An off-centre donor in a parabolic well

The confinement has ω_z = 0.5. In effective atomic units and without spin, H = ½p² + 0.125(z − 0.5)² − 1/r. Enclose E, the lowest level with L_z = m = 0, in the 3D continuum.

Bounds, including intermediate ones, are rounded outwards (lower ones down, upper ones up). Gaps and percentages come from the printed numbers.

Expanded, H = H₀ − 1/r with H₀ = ½p² + 0.125z² − 0.125z + 0.03125. Its spectrum in the sector starts at E₀ = 0.5·0.5 = 0.25.

Dropping the harmonic terms leaves the Coulomb level n = 1, so E ≥ −1/2. Giving 0.47p² to the attraction puts its level n = 1 at −0.5/0.94. Then H₀ − 0.47p² starts at 0.25·√0.06 ≥ 0.0612. Together, E ≥ −0.4708. From above, the trial function e^(−λr) with nℓ = 1s has ⟨H⟩ = 0.5λ² − λ + 0.03125 + 0.125/λ², and λ = 1.2 gives E ≤ −0.3619.

To prove E ≥ ε, show that H − ε has no negative eigenvalue. For a share t of the kinetic energy, write H − ε = [t(p² + λ²)/2 − 1/r] + W. The bracket is diagonal in the Sturmians, which are Coulomb functions with the common exponent λ and ⟨1/r⟩ = 1. Its entries are tλn − 1, with n = radial nodes + ℓ + 1, so only the first few are negative. If W ≥ 0, then W ≥ WP(PWP)⁻¹PW for any projector P (Aronszajn), and with P on a few Sturmians that leaves a finite matrix. For one function φ, with w = ⟨s, Wφ⟩ on each Sturmian s, the determinant changes sign, so that one negative eigenvalue is lifted, if ⟨φ, Wφ⟩ + Σw²/(tλn − 1) < 0. Sturmians left out of a table have w = 0.

Take t = 0.65, λ = 1.3 and ε = −0.405. Then H₀ − 0.325p² starts at 0.25·√0.35 ≥ 0.14790. That is at least ε + tλ²/2 = 0.14425, so W ≥ 0. For the single Sturmian φ with nℓ = 1s,
  Wφ = [0.455/r − 0.40875 + 0.125z² − 0.125z]φ.
The table has each operator's element between s and φ at λ = 1. By scaling, w is their sum with the weights −0.40875/1.3 ≈ −0.31442, 0.125/1.3³ ≈ 0.056896 and −0.125/1.3² ≈ −0.073964, plus 0.455 for s = φ.
s (nℓ) | overlap | z² | z | w | tλn − 1 | w²/(tλn − 1)
1s | 1 | 1 | 0 | 0.1975 | −0.155 | −0.2517
2s | −√2/2 | −3√2/2 | 0 | 0.1016 | 0.69 | 0.01496
2p | 0 | 0 | √2 | −0.1046 | 0.69 | 0.01586
3s | 0 | √3 | 0 | 0.09855 | 1.535 | 0.006327
3p | 0 | 0 | −√2/2 | 0.05230 | 1.535 | 0.0018
3d | 0 | √6 | 0 | 0.1394 | 1.535 | 0.01266
4s | 0 | −1/2 | 0 | −0.02845 | 2.38 | 3.4e-4
4d | 0 | −1 | 0 | −0.05690 | 2.38 | 0.0014
The last column and ⟨φ, Wφ⟩ = 0.1975 add up to −8.5e-4 < 0. That lifts the bracket's only negative entry, so E ≥ −0.405.

A mixture φ = Σ c·s does better, at t = 0.82, λ = 1.1 and ε = −0.396. Then H₀ − 0.41p² starts at 0.25·√0.18 ≥ 0.10606. That covers ε + tλ²/2 = 0.1001. With ⟨X⟩ for ⟨s, Xφ⟩ at λ = 1.1,
  w = ⟨s, Wφ⟩ = 0.198·n·c − 0.17775⟨1⟩ + 0.125⟨z²⟩ − 0.125⟨z⟩.
s (nℓ) | c | ⟨1⟩ | ⟨z²⟩ | ⟨z⟩ | w | tλn − 1 | w²/(tλn − 1)
1s | 20 | 16.90 | 11.84 | 1.169 | 2.290 | −0.098 | −53.51
2s | 2 | −9.22012 | −21.3572 | −2.47934 | 0.07114 | 0.804 | 0.0063
2p | 1 | 1.818 | 6.762 | 18.42 | −1.384 | 0.804 | 2.382
3s | 0 | −2.227 | 11.30 | 2.024 | 1.555 | 1.706 | 1.417
3p | 0 | −0.90909 | −10.143 | −5.0761 | −0.4718 | 1.706 | 0.13
3d | 0 | 0 | 23.79 | 2.863 | 2.616 | 1.706 | 4.011
4s | 0 | 0 | 2.050 | −0.5844 | 0.3293 | 2.608 | 0.042
4p | 0 | 0 | 6.415 | −2.613 | 1.129 | 2.608 | 0.4887
4d | 0 | 0 | −2.276 | −1.169 | −0.1384 | 2.608 | 0.0073
4f | 0 | 0 | 5.702 | 0 | 0.7128 | 2.608 | 0.19
5s | 0 | 0 | −2.376 | 0 | −0.2970 | 3.51 | 0.025
5p | 0 | 0 | −1.512 | 0 | −0.1890 | 3.51 | 0.010
5d | 0 | 0 | −3.976 | 0 | −0.4970 | 3.51 | 0.070
5f | 0 | 0 | −2.016 | 0 | −0.2520 | 3.51 | 0.018
Here Σ cw = 44.56 and the last column sums to −44.71. Their total is negative, so E ≥ −0.396.

Now P takes all Sturmians with n ≤ N. The upper bound is Rayleigh–Ritz's in the same shells, with its own λ, and both are checked in interval arithmetic.
N | functions | λ | t | lower | upper | gap/binding | seconds, given λ
1 | 1 | 1.3 | 0.65 | −0.405 | −0.361 | 0.069 | 0.01
2 | 3 | 1.1 | 0.82 | −0.3954 | −0.378 | 0.027 | 0.01
3 | 6 | 1.4 | 0.568 | −0.3927 | −0.3888 | 0.0061 | 0.01
5 | 15 | 1.4 | 0.56 | −0.39123 | −0.39087 | 5.6e-4 | 0.01
7 | 28 | 2 | 0.3 | −0.391055 | −0.391020 | 5.5e-5 | 0.01
10 | 55 | 2 | 0.3 | −0.39103473 | −0.39103389 | 1.3e-6 | 0.02
14 | 105 | 2 | 0.3 | −0.3910342006 | −0.3910341910 | 1.5e-8 | 0.03
The binding energy obeys 0.6410341910 ≤ E₀ − E ≤ 0.6410342006, and relative gaps use its lower end. The earlier lower bounds fall short of the best upper one by 17% (free atom), 12% (shared kinetic energy), 2.2% (one-function projection) and 0.77% (mixture). For a host like GaN (mass 0.22, permittivity 9.5) the energy unit is 66.3 meV, so this level lies about 42.5 meV below E₀.

Perturbation theory from −1/2 adds 5/32 at first order, and −43/768 (ℓ = 0), −9/256 (ℓ = 1) and −5/96 (ℓ = 2) at second order. Its total, −0.4870, is below the best lower bound by 15% of the binding energy.

Keeping only the lowest angular momenta, at N = 7 and the same λ, with t searched afresh:
max ℓ | its weight in ψ at N = 14 (uncertified) | lower | upper
0 | 0.9788 | −0.413 | −0.369
1 | 0.0125 | −0.3980 | −0.3819
2 | 0.0080 | −0.39197 | −0.3898
3 | 5.0e-4 | −0.39131 | −0.39065
4 | 2.0e-4 | −0.391122 | −0.390948

The best Ritz function's moments (uncertified), with the first trial's in brackets, are ⟨1/r⟩ ≈ 1.09 (1.20), ⟨x² + y²⟩ ≈ 1.74 (1.39), ⟨z²⟩ ≈ 0.622 (0.694) and ⟨z⟩ ≈ 0.174 (0).

Other levels, bounded the same way:
sector | level | lower | upper | level − E ≥ | ≤
m = 1 | 1 | 0.07034 | 0.07035 | 0.46137 | 0.46139
m = 2 | 1 | 0.17282 | 0.17373 | 0.56385 | 0.56477

Varying the offset, which leaves E₀ the same:
offset | binding at least | at most
0.05 | 0.66133 | 0.66137
0.3 | 0.65411 | 0.65416
0.5 | 0.64103 | 0.64104
0.65 | 0.62703 | 0.62708